Critical couplings of the finite-range well (1 − r²)², from Birman–Schwinger traces

In the continuum in three dimensions, H = −∇² − g v(r) (ħ = 1, mass ½), with v(r) = (1 − r²)² for r < 1 and v = 0 beyond. Bound states with ℓ = 0 appear at couplings g₁ < g₂ < …. Bound the first two from the sums Tₙ = Σⱼ gⱼ⁻ⁿ, then repeat for ℓ = 1 and for ℓ = 2.

Bounds are rounded outwards (lower ones down, upper ones up). Percentages come from the printed numbers.

At zero energy the radial function is f, with f″ + 2f′/r = −g v f and f(0) = 1. It joins 1/r at r = 1 when the Jost function D(g) = f(1) + f′(1) vanishes. In f = Σ(−g)ⁿfₙ, with f₀ = 1, the step from v fₙ to fₙ₊₁ turns r^p into r^(p+2)/((p + 2)(p + 3)). With D = Σ(−g)ⁿdₙ, so that dₙ₊₁ = ∫₀¹ r v fₙ dr:

v f₀ = 1 − 2r² + r⁴
f₁ = r²/6 − r⁴/10 + r⁶/42
d₁ = 1/2 − 1/2 + 1/6 = 1/6 ≈ 0.1666667
v f₁ = r²/6 − 13r⁴/30 + 41r⁶/105 − 31r⁸/210 + r¹⁰/42
f₂ = r⁴/120 − 13r⁶/1260 + 41r⁸/7560 − 31r¹⁰/23100 + r¹²/6552
d₂ = 1/24 − 13/180 + 41/840 − 31/2100 + 1/504 = 23/4200 ≈ 0.005476190
d₃ = 631/8408400, d₄ ≈ 5.618827×10⁻⁷, d₅ ≈ 2.648264×10⁻⁹

Decimals are shown rounded, and later steps use unrounded values. D is the determinant Π(1 − g/gⱼ) of a positive kernel, so T₁ = d₁, T₂ = d₁T₁ − 2d₂, and so on by Newton's identities:

T₂ = 1/36 − 23/2100 = 53/3150 ≈ 0.01682540
T₃ = 53/18900 − 23/25200 + 631/2802800 = 8009/3783780 ≈ 0.002116666
T₄ ≈ 0.00035277773 − 0.00009213908 + 0.00001250733 − 2.24753×10⁻⁶ ≈ 0.0002708985
T₅ ≈ 0.00003474071

Positivity means Tₙ^(−1/n) < g₁ < Tₙ₋₁/Tₙ. By Bonferroni's inequalities, the first zero of D cut off at order n is a lower bound for odd n and an upper one for even n. A validated node count gives 7.7953626 < g₁ < 7.7953627, and brackets give each printed bound's relative error, from the middle of that interval.

n | Tₙ^(−1/n) | Tₙ₋₁/Tₙ | zero at order n
1 | 6.00 (23%) | none | 6.00 (23%)
2 | 7.709 (1.1%) | 9.91 (27%) | 8.23 (5.6%)
3 | 7.7884 (0.089%) | 7.95 (2.0%) | 7.774 (0.27%)
4 | 7.79468 (0.0088%) | 7.814 (0.24%) | 7.79616 (0.010%)
5 | 7.795289 (0.00094%) | 7.7978 (0.031%) | 7.795342 (0.00026%)

Four traces also define a 2×2 Ritz problem, (T₁ − gT₂)(T₃ − gT₄) = (T₂ − gT₃)², or g² − 122.7324g + 896.8607 = 0. Its roots G₁ ≈ 7.80362 and G₂ ≈ 114.93 give g₁ ≤ 7.8037, 2.2 times closer than T₃/T₄, and g₂ ≤ 115.0. Taking G₂⁻⁴ ≈ 5.73×10⁻⁹ out of T₄ raises that trace's bound from 7.794681 to g₁ ≥ 7.794722, which removes 6.0% of its error. Taking G₁⁻² ≈ 0.016421 out of T₂ gives g₂ ≥ 49.7, which is 13% below the node count's g₂ ≈ 57.322.

For ℓ = 1, the divisor is (p + 2)(p + 5) and D = f(1) + f′(1)/3:
v f₀ = 1 − 2r² + r⁴
f₁ = r²/10 − r⁴/14 + r⁶/54
d₁ = 1/6 − 1/6 + 1/18 = 1/18 ≈ 0.05555556
v f₁ = r²/10 − 19r⁴/70 + 247r⁶/945 − 41r⁸/378 + r¹⁰/54
f₂ = r⁴/280 − 19r⁶/3780 + 247r⁸/83160 − 41r¹⁰/49140 + r¹²/9720
d₂ = 1/120 − 19/1260 + 247/22680 − 41/11340 + 1/1944 = 71/68040 ≈ 0.001043504
d₃ = 36167/3677834160, d₄ ≈ 5.562770×10⁻⁸
T₂ = 1/324 − 71/34020 = 17/17010 ≈ 0.0009994121
T₃ = 17/306180 − 71/1224720 + 36167/1225944720 = 8291/306486180 ≈ 0.00002705179
T₄ ≈ 1.5028773×10⁻⁶ − 1.0428904×10⁻⁶ + 5.463209×10⁻⁷ − 2.225108×10⁻⁷ ≈ 7.837970×10⁻⁷
Then g² − 320.3220g + 9780.431 = 0, so 33.610 ≤ g₁ ≤ 34.19 and, from T₂, 83 ≤ g₂ ≤ 287.

For ℓ = 2, the divisor is (p + 2)(p + 7) and D = f(1) + f′(1)/5:
v f₀ = 1 − 2r² + r⁴
f₁ = r²/14 − r⁴/18 + r⁶/66
d₁ = 1/10 − 1/10 + 1/30 = 1/30 ≈ 0.03333333
v f₁ = r²/14 − 25r⁴/126 + 137r⁶/693 − 17r⁸/198 + r¹⁰/66
f₂ = r⁴/504 − 25r⁶/8316 + 137r⁸/72072 − 17r¹⁰/29700 + r¹²/13464
d₂ = 1/280 − 5/756 + 137/27720 − 17/9900 + 1/3960 = 181/415800 ≈ 0.0004353054
d₃ = 59869/19297278000, d₄ ≈ 1.400621×10⁻⁸
T₂ = 1/900 − 181/207900 = 1/4158 ≈ 0.0002405002
T₃ = 1/124740 − 181/12474000 + 59869/6432426000 = 181/64324260 ≈ 2.813868×10⁻⁶
T₄ ≈ 9.379561×10⁻⁸ − 1.0469106×10⁻⁷ + 1.0341528×10⁻⁷ − 5.602486×10⁻⁸ ≈ 3.649497×10⁻⁸
Then g² − 628.2207g + 41847.69 = 0, so 72.35 ≤ g₁ ≤ 75.8 and, from T₃, 124 ≤ g₂ ≤ 553.

In these two cases node counts give g₁ ≈ 33.693 and 73.000, and g₂ ≈ 107.94 and 171.48, so g₂/g₁ goes from 7.35 to 3.20 and 2.35. Bargmann's 1/T₁ now falls short of g₁ by 47% and 59%, and T₂^(−1/2) by 6.1% and 12%. These intervals don't order the second ℓ = 0 level and the first ℓ = 2 level, which the node count puts at g ≈ 57.322 and 73.000.